Frustrating spins 1 on an 8-site fragment of the body-centred cubic lattice

All 8 sites have spin s = 1. H = Σ J Sᵢ·Sⱼ over 12 bonds:
J = 1 on 1–5, 2–6, 3–6, 5–8
J = −1 on 1–3, 1–4, 2–7, 3–8, 4–7, 4–8
J = x on 1–2, 2–8
As x rises from 0, bound the first point x* at which the ground state's total spin changes.

Bounds are rounded outwards (lower ones down, upper ones up), and the intercepts and slopes of the states' lines are rounded up. Percentages come from the printed bounds.

Write H = A + xB. For x ≤ 0, Lieb–Mattis applies to the sublattices {1,2,3,4,7,8} and {5,6}, of spins 6×1 = 6 and 2×1 = 2, so S = 4. Let E be the lowest energy with S = 4, and F that of the other 8 sectors. Certified diagonalization (<0.1 s) gives, at x = 0:
S | multiplets | energy ≥ | slope ⟨B⟩ ≤
0 | 91 | −7.222 | −1.728
1 | 232 | −8.232 | −1.539
2 | 280 | −9.141 | −1.130
3 | 238 | −10.195 | −0.003
4 | 154 | −11.313 | 1.710
5 | 76 | −9.536 | 1.848
6 | 28 | −7.477 | 1.816
7 | 7 | −4.861 | 2.000
The one sector left out has energy ≥ −2.001.

Split B into solvable pieces, with S(…) summing spins:
  S₂·S(1,8) ≥ −1×(2 + 1) = −3
So B ≥ −3. By Weyl, F ≥ −10.195 − 3x while E's state at x = 0 gives E ≤ −11.312 + 1.71x, so x* ≥ 1.117/4.71 ≥ 0.237.

E and F are concave, so they lie above their chords and below their states' lines ⟨A⟩ + x⟨B⟩. The spin holds while one of E's lines is under F's chords, and has changed once one of F's lines is under E's chords. A coarse scan first finds the spin changed at x = 1, so start there.
x = 1: E ≥ −10.37 with line −9.576 − 0.793x, and F ≥ −11.176 (S = 3) with line −9.496 − 1.679x.
  −11.312 + 1.71x minus F's chord is −1.117 at 0 and 1.574 at 1, so x* ≥ 1×1.117/2.691 ≥ 0.41.
  −9.496 − 1.679x minus E's chord is 1.817 at 0 and −0.805 at 1, so x* ≤ 1×1.817/2.622 ≤ 0.70.
x = 0.5: E ≥ −10.555 with line −11.158 + 1.208x, and F ≥ −10.492 (S = 3) with line −9.969 − 1.043x.
  [0, 0.5] is safe: at worst, at 0.5, −10.554 < −10.492.
  −11.158 + 1.208x minus F's chord is −0.062 at 0.5 and 1.226 at 1, so x* ≥ 0.5 + 0.5×0.062/1.288 ≥ 0.524.
  −9.969 − 1.043x minus E's chord is 0.0645 at 0.5 and −0.642 at 1, so x* ≤ 0.5 + 0.5×0.0645/0.7065 ≤ 0.546.
x = 0.55: E ≥ −10.4967 with line −11.1028 + 1.1022x, and F ≥ −10.5452 (S = 3) with line −9.933 − 1.113x.
  −11.1028 + 1.1022x minus F's chord is −0.0597 at 0.5 and 0.04861 at 0.55, so x* ≥ 0.5 + 0.05×0.0597/0.10831 ≥ 0.5275.
  −9.933 − 1.113x minus E's chord is 0.0655 at 0.5 and −0.04845 at 0.55, so x* ≤ 0.5 + 0.05×0.0655/0.11395 ≤ 0.5288.

So 0.5275 ≤ x* ≤ 0.5288. The width is 0.25% of the lower end, and Weyl's bound reached 45% of that end. To first order in x, S = 3 would cross at (−10.195 + 11.313)/(1.71 + 0.003) ≈ 0.653. Classical spins start to cant near 0.400. Further diagonalization finds a ground state with S = 3 at x = 0.53 and 1; S = 2 at x = 1.5, 2, 3, 5 and 10.